Temple's bound with a proved gap for a 14-site piece of the square lattice in the Hubbard model

The sites, with one orbital each, lie on a square grid:

 1   2   3   4
 5   6   7   8   9
    10  11  12  13
            14

The 19 nearest-neighbour bonds are 1–2–3–4, 5–6–7–8–9, 10–11–12–13, 1–5, 2–6, 3–7, 4–8, 6–10, 7–11, 8–12, 9–13 and 12–14. The Hamiltonian is H = −t Σ hᵢⱼ + U Σ nᵢ↑nᵢ↓, where hᵢⱼ = Σσ (c†ᵢσ cⱼσ + h.c.) hops along a bond. Here t = 1 and U = 4, so energies are in units of t.

With four electrons and total spin 0, this finite lattice model has 3,185 multiplets, with energies E₀ ≤ E₁ ≤ …. We bound E₀ from both sides, using only products of the Hamiltonian with vectors.

Bounds are rounded outwards: lower ones (including Temple's ρ) down, and upper ones (the mean energies) up. Differences and percentages come from the printed numbers.

Temple's inequality says that a state with mean energy m and variance σ² gives E₀ ≥ m − σ²/(ρ − m), provided that m < ρ ≤ E₁. It follows from ⟨(H − E₀)(H − ρ)⟩ ≥ 0. A Ritz value for E₁ is an upper bound, so it can't serve as ρ. But the repulsion is positive, so no level Eⱼ falls as U grows, and at U = 0 all are known. The one-electron levels are ±3.0581, ±2.2392, ±1.5172, ±1.2937, ±0.7307, ±0.3527 and 0 (twice). Listing their occupations from the lowest up, the free singlets begin:

level | occupations | energy
E₀ | 22 | −10.5946
E₁ | 211 | −9.8726
E₂ | 2101 | −9.6491
E₃ | 202 | −9.1506
E₄ | 21001 | −9.0861
E₅ | 121 | −9.0537

The free E₁ gives ρ = −9.873, but at U = 4 the best trial state has m = −9.728002, which is above it. So start from E₃ ≥ −9.151 and raise U in steps, with the start and the steps planned from the numerical low spectrum up to the final U. Eⱼ ≥ x means that at most j levels lie below x, so finding i of them in a window under x leaves at most j − i below the window, there and at all larger U. Residuals verify each value to 10⁻⁴ (0.04 s in all, without the planning).

U | known | eigenvalues found below that | conclusion
1.7 | E₃ ≥ −9.151 | −9.1607 | E₂ ≥ −9.161
3.4 | E₂ ≥ −9.161 | −9.1722 | E₁ ≥ −9.173

So ρ = −9.173 is valid at U = 4, whereas such a chain from E₂ is estimated to end near −9.66. The trial states are Lanczos vectors grown from the free ground singlet, which has Σ⟨nᵢ↑nᵢ↓⟩ = 0.0121 + 0.0419 + 0.0127 + 0.0028 + 0.0138 + 0.0699 + 0.0368 + 0.0574 + 0.0117 + 0.0038 + 0.0122 + 0.0691 + 0.0143 + 0.0019 = 0.3604, and so m ≈ −10.5946 + 4×0.3604. The tridiagonal matrix begins with −9.15, −0.27, 1.82, 4.99, 1.78 on its diagonal and 2.13, 3.40, 6.76, 5.37 beside it. Lehmann's bound is Temple's for the vector of the same Krylov space that makes it highest. Widths are shares of the 0.576 that m gains in all.

Lanczos steps | m ≥ E₀ | σ² | ρ − m | Temple | width | Lehmann | width
0 | −9.152 | 4.55 | −0.021 | no bound | – | no bound | –
1 | −9.638 | 0.569 | 0.465 | −10.87 | 214% | −10.75 | 193%
2 | −9.693 | 0.239 | 0.520 | −10.16 | 81% | −10.01 | 55%
3 | −9.716 | 0.0638 | 0.543 | −9.84 | 22% | −9.799 | 14%
4 | −9.723 | 0.0260 | 0.550 | −9.771 | 8.3% | −9.753 | 5.2%
6 | −9.7273 | 0.00301 | 0.5543 | −9.7328 | 0.95% | −9.7307 | 0.59%
8 | −9.727917 | 0.000470 | 0.554917 | −9.72877 | 0.15% | −9.72841 | 0.086%
10 | −9.727993 | 0.0000535 | 0.554993 | −9.728090 | 0.017% | −9.728053 | 0.010%
12 | −9.728002 | 0.0000093 | 0.555002 | −9.728019 | 0.0030% | −9.728011 | 0.0016%

Taking E₀ ≈ −9.728002, after two steps the upper bound is off by 0.035 and Temple's by 0.43. The inequality allows the admixed states to sit at ρ, 0.555 above E₀, while their typical excitation energy σ²/(m − E₀) is 0.239/0.035 ≈ 6.8. The numerical E₁ ≈ −9.105 in place of ρ would narrow Temple's last bracket by a factor of 1.12. Temple's last bound is −9.728019, and Lehmann's best gives −9.728011 ≤ E₀ ≤ −9.728002. This singlet is nondegenerate, with the next at least 0.555002 higher.